The Jordan–Wigner solution of an XY model with three-spin terms on an open chain of five sites

Each site has a spin ½ with Pauli matrices X, Y, Z, and a string is a product of these. Enclose the lowest eigenvalue E₀ of
  (a) H = −2X₁X₂ − X₂X₃ − X₃X₄ − 2X₄X₅ − 2Y₁Y₂ − Y₂Y₃ − Y₃Y₄ − 2Y₄Y₅ − X₁Z₂X₃ − 3X₂Z₃X₄ − X₃Z₄X₅
  (b) H = −X₁X₂ − 3X₂X₃ − 3X₃X₄ − X₄X₅ − Y₁Y₂ − Y₂Y₃ − Y₃Y₄ − 3Y₄Y₅ − X₁Z₂X₃ − 2X₂Z₃X₄ − X₃Z₄X₅
  (c) H = −2X₁X₂ − 3X₂X₃ − 2X₃X₄ − 3X₄X₅ − 3Y₁Y₂ + 2Y₂Y₃ − 3Y₃Y₄ − 3Y₄Y₅ + X₁Z₂X₃ − X₂Z₃X₄ + X₃Z₄X₅
  (d) H = X₁X₂ − 2X₂X₃ − 2X₃X₄ + X₄X₅ − 3Y₁Y₂ − Y₂Y₃ − Y₃Y₄ − 3Y₄Y₅ − X₁Z₂X₃ − 2X₂Z₃X₄ − X₃Z₄X₅

Bounds, including intermediate ones, are rounded outwards (lower ones down, upper ones up). Percentages come from the rounded numbers as printed.

(a) Let aⱼ = Z₁⋯Zⱼ₋₁Xⱼ and bⱼ = Z₁⋯Zⱼ₋₁Yⱼ, which all anticommute and square to 1. Then X₁X₂ = ia₂b₁, X₂X₃ = ia₃b₂, X₃X₄ = ia₄b₃, X₄X₅ = ia₅b₄, Y₁Y₂ = ia₁b₂, Y₂Y₃ = ia₂b₃, Y₃Y₄ = ia₃b₄, Y₄Y₅ = ia₄b₅, X₁Z₂X₃ = ia₃b₁, X₂Z₃X₄ = ia₄b₂, X₃Z₄X₅ = ia₅b₃. So H = Σ Mⱼₖ iaⱼbₖ. Rotating the a's and the b's separately makes M diagonal, so the levels are Σ ±ε over its singular values ε.

Here M = [[0, −2, 0, 0, 0], [−2, 0, −1, 0, 0], [−1, −1, 0, −1, 0], [0, −3, −1, 0, −2], [0, 0, −1, −2, 0]] and MMᵀ = [[4, 0, 2, 6, 0], [0, 5, 2, 1, 1], [2, 2, 3, 3, 2], [6, 1, 3, 14, 1], [0, 1, 2, 1, 5]], with characteristic polynomial x⁵ − 31x⁴ + 285x³ − 980x² + 1152x − 256 = (x − 4)(x⁴ − 27x³ + 177x² − 272x + 64). Its roots x = ε² give
  ε² = 4, so ε = 2
  0.53 < ε < 0.54, where x⁴ − 27x³ + 177x² − 272x + 64 goes from about 0.97 to −0.93
  1.33 < ε < 1.34, where it goes from about −3.0 to 0.36
  2.63 < ε < 2.64, where it goes from about 4.8 to −15
  4.24 < ε < 4.25, where it goes from about −43 to 230
The lowest level is at least −0.54 − 1.34 − 2 − 2.64 − 4.25 = −10.77 and at most −10.730.

So −10.770 ≤ E₀ ≤ −10.730, and the gap 2ε to the next level is at least 1.06. The term-by-term bound, −17, is 58% deeper than this lower bound.

(b) Here M = [[0, −1, 0, 0, 0], [−1, 0, −1, 0, 0], [−1, −3, 0, −1, 0], [0, −2, −3, 0, −3], [0, 0, −1, −1, 0]] and MMᵀ = [[1, 0, 3, 2, 0], [0, 2, 1, 3, 1], [3, 1, 11, 6, 1], [2, 3, 6, 22, 3], [0, 1, 1, 3, 2]], with characteristic polynomial x⁵ − 38x⁴ + 345x³ − 832x² + 560x − 36 = (x − 1)(x⁴ − 37x³ + 308x² − 524x + 36). Its roots x = ε² give
  ε² = 1, so ε = 1
  0.26 < ε < 0.27, where x⁴ − 37x³ + 308x² − 524x + 36 goes from about 2.0 to −0.58
  1.47 < ε < 1.48, where it goes from about −9.6 to 0.15
  2.97 < ε < 2.98, where it goes from about 38 to −21
  5.08 < ε < 5.09, where it goes from about −744 to 308
The lowest level is at least −0.27 − 1 − 1.48 − 2.98 − 5.09 = −10.82 and at most −10.780.

So −10.820 ≤ E₀ ≤ −10.780, and the gap 2ε to the next level is at least 0.52. The term-by-term bound, −18, is 66% deeper than this lower bound.

(c) Here M = [[0, −3, 0, 0, 0], [−2, 0, 2, 0, 0], [1, −3, 0, −3, 0], [0, −1, −2, 0, −3], [0, 0, 1, −3, 0]] and MMᵀ = [[9, 0, 9, 3, 0], [0, 8, −2, −4, 2], [9, −2, 19, 3, 9], [3, −4, 3, 14, −2], [0, 2, 9, −2, 10]], with characteristic polynomial x⁵ − 60x⁴ + 1191x³ − 9219x² + 24219x = x(x⁴ − 60x³ + 1191x² − 9219x + 24219). Its roots x = ε² give
  ε² = 0, so ε = 0
  2.5 < ε < 2.51, where x⁴ − 60x³ + 1191x² − 9219x + 24219 goes from about 1.1 to −17
  2.79 < ε < 2.8, where it goes from about −5.2 to 12
  4.16 < ε < 4.17, where it goes from about 90 to −9.0
  5.34 < ε < 5.35, where it goes from about −251 to 304
The lowest level is at least −2.51 − 2.8 − 4.17 − 5.35 = −14.83 and at most −14.790.

So −14.830 ≤ E₀ ≤ −14.790, and a zero mode makes it degenerate. The term-by-term bound, −24, is 62% deeper than this lower bound.

(d) Here M = [[0, −3, 0, 0, 0], [1, 0, −1, 0, 0], [−1, −2, 0, −1, 0], [0, −2, −2, 0, −3], [0, 0, −1, 1, 0]] and MMᵀ = [[9, 0, 6, 6, 0], [0, 2, −1, 2, 1], [6, −1, 6, 4, −1], [6, 2, 4, 17, 2], [0, 1, −1, 2, 2]], with characteristic polynomial x⁵ − 36x⁴ + 342x³ − 1000x² + 1017x − 324 = (x − 9)(x − 1)(x³ − 26x² + 73x − 36). Its roots x = ε² give
  0.79 < ε < 0.8, where x³ − 26x² + 73x − 36 goes from about −0.32 to 0.33
  1.57 < ε < 1.58, where it goes from about 0.94 to −0.24
  4.78 < ε < 4.79, where it goes from about −13 to 30
  ε² = 9, so ε = 3
  ε² = 1, so ε = 1
The lowest level is at least −0.8 − 1 − 1.58 − 3 − 4.79 = −11.17 and at most −11.140.

So −11.170 ≤ E₀ ≤ −11.140, and the gap 2ε to the next level is at least 1.58. The term-by-term bound, −18, is 61% deeper than this lower bound.